A vacancy with 12 nuclei, in a field

An electron spin 1/2 has H = 60 Sᶻ + Σ A S·I (model values, MHz) with 3 × ¹⁴N (I = 1, A = 20), 3 × ¹⁴N (I = 1, A = 12), 3 × ¹⁴N (I = 1, A = 5) and 3 × ¹¹B (I = 3/2, A = 1). Bound the lowest energy E at M = Sᶻ + Σ Iᶻ = −6, 0 and 10.

Bounds are rounded outwards (lower ones down, upper ones up), and the pieces' minima and the coefficients in Hψ/ψ are rounded down. Gains and percentages come from the printed bounds.

A star of bonds has no sign problem, so by Perron–Frobenius each group's total spin K is maximal in the lowest state, K = (3, 3, 3, 9/2). Give each a piece A S·K + βSᶻ − μm, with m = Sᶻ + Kᶻ. These sum to H − μM if Σβ = 60 + 3μ, and then E ≥ μM + the sum of their minima. Their lower Breit–Rabi levels are −A/4 − μm − ½√(A²(K+½)² + 2Aβm + β²), or AK/2 ± β/2 − μm in the stretched states m = ±(K+½). With μ = 0, β = (32, 19, 8, 1) gives E ≥ −52.760 − 31.571 − 13.190 − 3.166 = −100.687 at every M.

Barta's bound is E ≥ min Hψ/ψ for any ψ > 0, with the off-diagonal elements made negative. View a group as 2K qubits with n up, and take ψ = Π zⁿ. To the diagonal energy, flip-flops add −Σ|A|z(2K − n)/2 with the electron up, and −Σ|A|n/(2z) with it down.

M = −6. The basis state Sᶻ = −1/2, Kᶻ = (3, −1, −3, −9/2) gives E ≤ −(60 + 20×3 − 12×1 − 5×3 − 1×9/2)/2 = −44.25. With μ = −2.4 the minima are:
  A = 20, β = 17.8, at m = 1/2: −5 + 1.2 − ½√(70² + 356 + 17.8²) ≥ −41.126
  A = 12, β = 18, at m = −1/2: −3 − 1.2 − ½√(42² − 216 + 18²) ≥ −25.834
  A = 5, β = 14, at m = −5/2: −1.25 − 6 − ½√(17.5² − 350 + 14²) ≥ −13.420
  A = 1, β = 3, at m = −4: −0.25 − 9.6 − ½√(5² − 24 + 3²) ≥ −11.432
So E ≥ −41.126 − 25.834 − 13.420 − 11.432 + 14.4 = −77.412. With z = (1.1, 0.62, 0.19, 0.033), Hψ/ψ is at least:
  electron up, Σn = 7: −119.069 + 21n₁ + 9.72n₂ + 2.975n₃ + 0.516n₄, least at (0, 0, 0, 7): −115.457
  electron down, Σn = 8: 27.75 − 19.091n₁ − 15.678n₂ − 15.658n₃ − 15.652n₄, least at (6, 2, 0, 0): −118.152
So E ≥ −118.152 by Barta. Diagonalizing 270 states certifies [−67.8117, −67.8116], with ⟨Kᶻ⟩ ≈ (0.69, −0.04, −1.99, −4.44).

M = 0. The basis state Sᶻ = −1/2, Kᶻ = (3, 3, −1, −9/2) gives E ≤ −(60 + 20×3 + 12×3 − 5×1 − 1×9/2)/2 = −73.25. With μ = −1.85 the minima are:
  A = 20, β = 15, at m = 5/2: −5 + 4.625 − ½√(70² + 1500 + 15²) ≥ −41.073
  A = 12, β = 16, at m = 3/2: −3 + 2.775 − ½√(42² + 576 + 16²) ≥ −25.701
  A = 5, β = 19, at m = −1/2: −1.25 − 0.925 − ½√(17.5² − 95 + 19²) ≥ −14.136
  A = 1, β = 4.45, at m = −5 (stretched): 2.25 − 2.225 − 9.25 ≥ −9.225
So E ≥ −41.073 − 25.701 − 14.136 − 9.225 = −90.135. With z = (1.3, 1.3, 1.3, 1), Hψ/ψ is at least:
  electron up, Σn = 13: −176.55 + 23n₁ + 13.8n₂ + 5.75n₃ + n₄, least at (0, 0, 4, 9): −144.55
  electron down, Σn = 14: 27.75 − 17.693n₁ − 10.616n₂ − 4.424n₃ − n₄, least at (6, 6, 2, 0): −150.952
So E ≥ −150.952 by Barta. Diagonalizing 576 states certifies [−81.670, −81.669], with ⟨Kᶻ⟩ ≈ (2.41, 2.22, 0.20, −4.44).

M = 10. The basis state Sᶻ = −1/2, Kᶻ = (3, 3, 3, 3/2) gives E ≤ −(60 + 20×3 + 12×3 + 5×3 + 1×3/2)/2 = −86.25. With μ = −0.4 the minima are:
  A = 20, β = 28, at m = 5/2: −5 + 1 − ½√(70² + 2800 + 28²) ≥ −50.055
  A = 12, β = 15.8, at m = 5/2: −3 + 1 − ½√(42² + 948 + 15.8²) ≥ −29.211
  A = 5, β = 7, at m = 5/2: −1.25 + 1 − ½√(17.5² + 175 + 7²) ≥ −11.764
  A = 1, β = 8, at m = 1: −0.25 + 0.4 − ½√(5² + 16 + 8²) ≥ −4.974
So E ≥ −50.055 − 29.211 − 11.764 − 4.974 − 4 = −100.004. With z = (3.88, 7.14, 18.5, 96.7), Hψ/ψ is at least:
  electron up, Σn = 23: −1230.24 + 48.8n₁ + 48.84n₂ + 48.75n₃ + 48.85n₄, least at (6, 6, 6, 5): −107.65
  electron down, Σn = 24: 27.75 − 12.578n₁ − 6.841n₂ − 2.636n₃ − 0.506n₄, least at (6, 6, 6, 6): −107.616
So E ≥ −107.65 by Barta. Diagonalizing 55 states certifies [−91.4020, −91.4019], with ⟨Kᶻ⟩ ≈ (2.97, 2.98, 2.98, 1.54).

Each bound's distance from the upper end of E's enclosure, relative to that end's gain below the basis state. The last two bounds optimize a log ψ that is quadratic in the n's:
M | gain | pieces | Barta | quadratic, lower | quadratic, upper
−6 | 23.5616 | 41% | 214% | −68.49 (2.9%) | −67.8061 (0.023%)
0 | 8.419 | 101% | 823% | −85.04 (40%) | −81.596 (0.87%)
10 | 5.1519 | 167% | 315% | −92.50 (21%) | −91.4003 (0.031%)